A particle in a convex hexagon

The vertices are A(0, 0), B(1, 0), C(6, 1), D(3, 4), E(2, 4) and F(0, 3). Bound the lowest eigenvalue λ of the continuum −∇² with hard walls.

Bounds are rounded outwards (lower ones down, upper ones up), and mean energies are rounded up. Gaps and errors come from the printed bounds.

Each side has a linear function d that vanishes on it, and a point's distance from it is d/|∇d|.

side | function | length | value at (2, 2) | length/distance
AB | d₁ = y | 1 | 2 | 1/2
BC | d₂ = 5y + 1 − x | √26 | 9 | 26/9
CD | d₃ = 7 − x − y | 3√2 | 3 | 2
DE | d₄ = 4 − y | 1 | 2 | 1/2
EF | d₅ = x + 6 − 2y | √5 | 4 | 5/4
FA | d₆ = x | 3 | 2 | 3/2

The area is S = 16, the perimeter P = 16.578, and the last column adds up to Q = 8.6389. As d₂ + d₃ + 2d₅ = 20, the inradius is R ≤ 20/(√26 + √2 + 2√5) ≤ 1.821. With j = 2.4048255… the first zero of J₀, the classical inequalities for convex regions give:

name | inequality | bound
Hersch | λ ≥ (π/2R)² | 0.7440
Makai | λ ≥ (πP/4S)² | 0.6622
Faber–Krahn | λ ≥ πj²/S | 1.135
Pólya–Szegő | λ ≤ j²Q/2S | 1.562
Pólya | λ ≤ (πP/2S)² | 2.649

Next, |∇ψ|² = (1/5)(∂xψ − 2∂yψ)² + (1/5)(2∂xψ + ∂yψ)². The longest chords in these directions are (19/11)×(1, −2) (between E and (41/11, 6/11)) and (7/3)×(2, 1) (between A and (14/3, 7/3)). On a chord t×v, the squared derivative along v costs at least π²/t², so λ ≥ π²(121/1805 + 9/245) ≥ 1.024.

Barta's bound is the infimum of −∇²φ/φ for a positive φ. With φ = d₂ d₃^0.9 d₅^0.5 d₆^0.8 that ratio is

0.18/d₃² + 1.25/d₅² + 0.16/d₆² + 7.2/(d₂d₃) + 11/(d₂d₅) + 1.6/(d₂d₆) − 0.9/(d₃d₅) + 1.44/(d₃d₆) − 0.8/(d₅d₆).

Exact Bernstein coefficients on 18 triangles show it to be at least 0.856. At (2, 2.2), where d = (2.2, 10, 2.8, 1.8, 3.6, 2), it is 0.8589. This bound is below Faber–Krahn's.

Crouzeix–Raviart elements prove λ₂ ≥ 2.76, so Temple's bound is mean − variance/(2.76 − mean). The trial states are d₁d₂d₃d₄d₅d₆ times a polynomial. The mean energy and variance below belong to the polynomial that is best for Temple, and Rayleigh's upper bound has its own.

degree | terms | mean | variance | Temple | Rayleigh | gap/Rayleigh | time
0 | 1 | 1.576 | 1.6468 | 0.185 | 1.576 | 88% | 8 ms
1 | 3 | 1.432 | 1.236 | 0.501 | 1.427 | 65% | 9 ms
2 | 6 | 1.4234 | 0.9044 | 0.746 | 1.350 | 45% | 10 ms
4 | 15 | 1.619 | 0.748 | 0.963 | 1.324 | 27% | 20 ms
6 | 28 | 1.684 | 0.646 | 1.083 | 1.318 | 18% | 30 ms
8 | 45 | 1.690 | 0.587 | 1.141 | 1.3151 | 13% | 60 ms

Lehmann–Goerisch with 811 quintic finite-element functions gives 1.313264 ≤ λ ≤ 1.313266. Measured from the latter, Temple's error at degree 8 is about 94 times Rayleigh's. At B, with 168.7°, ψ grows as r^1.07, but these polynomials as r².